TE gap above band 1 of a hexagonal photonic crystal of round holes, with plane group p6mm

Light in the plane of an infinite crystal obeys −∇·(∇H/ε) = (2πν)² H, for the field perpendicular to the plane, where ν is 1 over the vacuum wavelength. The cell is spanned by two unit vectors 120° apart. With centres in fractional coordinates, ε = 1 in a disc of radius 0.38 centred at (0, 0); and ε = 4 elsewhere. Bound max ν₁(k) and min ν₂(k) over the Brillouin zone.

Bounds, including that on |k|, are rounded outwards (lower ones down, upper ones up). So are the percentages that bound gap/midgap, which come from the printed bounds on ν.

Wave vectors are listed in the reciprocal basis, so exp(2πi G·r) is periodic for integers G = (h, j), and |G|² = (4/3)[h² + hj + j²]. The discs fill f = π×0.38²/(√3/2) ≈ 0.5238 of the cell. So 1/ε has mean 0.6429 and Fourier coefficients 0.75 × f F S, where F = 2J₁(x)/x at x = 2π|G| × radius, and S is the mean of exp(−2πi G·r) over the centres. These are the first few, with each entry calculated from unrounded values:

G | G² | x | F | S | coefficient
(1, 0) | 4/3 | 2.76 | 0.307 | 1 | 0.1208
(1, 1) | 4 | 4.78 | −0.123 | 1 | −0.0484
(2, 0) | 16/3 | 5.51 | −0.124 | 1 | −0.0485
(2, 1) | 28/3 | 7.29 | 0.022 | 1 | 0.0087
(3, 0) | 12 | 8.27 | 0.064 | 1 | 0.0251
(2, 2) | 16 | 9.55 | 0.032 | 1 | 0.0124
(3, 1) | 52/3 | 9.94 | 0.012 | 1 | 0.0046

Write [g] for a function's matrix in the kept plane waves. Ritz's method, with [1/ε], gives upper bounds. By Cauchy–Schwarz, multiplication by a positive g is at least the operator that is [1/g]⁻¹ on those waves and 0 on the rest. Apply that to g = 1/ε − 1/c, with a constant c > 4. The omitted waves then decouple and see ε = c. So replacing [1/ε] by 1/c + [1/g]⁻¹ gives lower bounds, so long as each omitted wave has |k + G|² ≥ cν².

For example, at k = (1/2, 0) keep the two waves with |k + G|² = 1/3, the next having 1. The better standing wave puts 0.5238 − 0.1610 of its squared gradient in the discs, so its Ritz value is ν² ≈ (1/3)×(0.3628/1 + 0.6372/4), and ν₁ ≤ 0.418. For ν = 0.323, c ≈ 9.585, and the replacement's smaller eigenvalue is 1/c + 1/(0.3628×1.1165 + 0.6372×6.8648) ≈ 0.3136, at least ν²/|k|² ≈ 0.3130. So ν₁ ≥ 0.323 there.

Symmetry and time reversal leave 1/12 of the zone, a triangle with corners Γ = (0, 0), M = (1/2, 0) and K = (1/3, 1/3). There |k| ≤ 0.667, so c = (least omitted |G| − 0.667)²/0.76², rounded down, serves up to ν = 0.76. The usual inverse rule, [ε]⁻¹, is the limit c → ∞, which has no such guarantee. Where a coarse search puts the edges:

waves | next G² | c | ν₁ at K | ν₂ at M | ν₂ by the inverse rule | time
19 | 28/3 | 9.87 | [0.382, 0.416] | [0.459, 0.495] | 0.4675 | 6 ms
61 | 76/3 | 33 | [0.387, 0.399] | [0.469, 0.484] | 0.4703 | 10 ms
199 | 76 | 112 | [0.3880, 0.3937] | [0.4725, 0.4802] | 0.4726 | 51 ms
595 | 676/3 | 356 | [0.3882, 0.3916] | [0.4737, 0.4781] | 0.4738 | 0.6 s

With 595 waves, the symmetry points and corners have:

k | vacuum ν² | ν₁ | ν₂
Γ | 0, 4/3 (×6) | [0.000, 0.001] | [0.715, 0.726]
M | 1/3 (×2) | [0.345, 0.349] | [0.473, 0.479]
K | 4/9 (×3) | [0.388, 0.392] | [0.517, 0.523]

The quadratic form is convex in k. So on a triangle, the top Ritz value in the centre's lowest state is greatest at a corner, and bounds ν₁ from above. Five triangles give ν₁ ≤ 0.4332:

corners | its ν there
Γ, M, (1/6, 1/6) | 0.1310, 0.4156, 0.2350
(1/6, 1/6), (1/3, 1/12), (1/4, 1/4) | 0.2371, 0.3030, 0.3413
(1/4, 1/4), (1/3, 1/12), (1/3, 5/24) | 0.3388, 0.3046, 0.3623
(1/4, 1/4), (1/3, 5/24), K | 0.3468, 0.3614, 0.4178
(1/3, 1/12), M, K | 0.3253, 0.3672, 0.4332

For ν₂, take the lower-bound form, replace it by its tangent in k at the centre, and add a large penalty, of rank one, on its own lowest state there. The least eigenvalue is then at most ν₂², and concave in k, so it's least at a corner. Five triangles give ν₂ ≥ 0.4347:

corners | its ν there
Γ, (1/4, 0), (1/6, 1/6) | 0.7082, 0.6102, 0.6117
(1/6, 1/6), M, K | 0.5919, 0.4347, 0.4594
(1/4, 0), (1/3, 1/12), (1/6, 1/6) | 0.6119, 0.5237, 0.6197
(1/4, 0), (3/8, 0), (1/3, 1/12) | 0.6102, 0.5258, 0.5273
(3/8, 0), M, (1/3, 1/12) | 0.5247, 0.4498, 0.5263

Now bisect the worst cell repeatedly, each half keeping its parent's bound if that is better.

triangles | max ν₁ ≤ | min ν₂ ≥ | gap/midgap ≥ | time
1 + 1 | 0.4691 | 0.4005 | not proved | 0.4 s
5 + 5 | 0.4332 | 0.4347 | 0.3% | 2.4 s
20 + 20 | 0.3925 | 0.4730 | 18.6% | 10 s
80 + 80 | 0.3916 | 0.4737 | 18.9% | 40 s

So 0.3916 < ν < 0.4737 has no TE mode. Conversely ν₁ ≥ 0.3882 at K and ν₂ ≤ 0.4781 at M, which encloses both edges and limits the ratio to 20.8%. Before rounding, the cutoff's uncertainty in those two levels makes up nearly all of the enclosures' combined width. Those two Ritz states hold 86% and 29% of their electric energy where ε = 4.

TM modes fill this gap: band 2 runs from below 0.385 at K to above 0.604 at Γ.

With 301 waves and other sizes:

radius | max ν₁ | min ν₂
0.32 | [0.359, 0.363] | [0.419, 0.426]
0.36 | [0.376, 0.381] | [0.454, 0.462]
0.4 | [0.402, 0.409] | [0.490, 0.497]
0.44 | [0.445, 0.457] | [0.522, 0.528]

Raising ε anywhere lowers every frequency, so 0.409 < ν < 0.454 stays free of TE modes even if each radius errs independently by up to 0.02.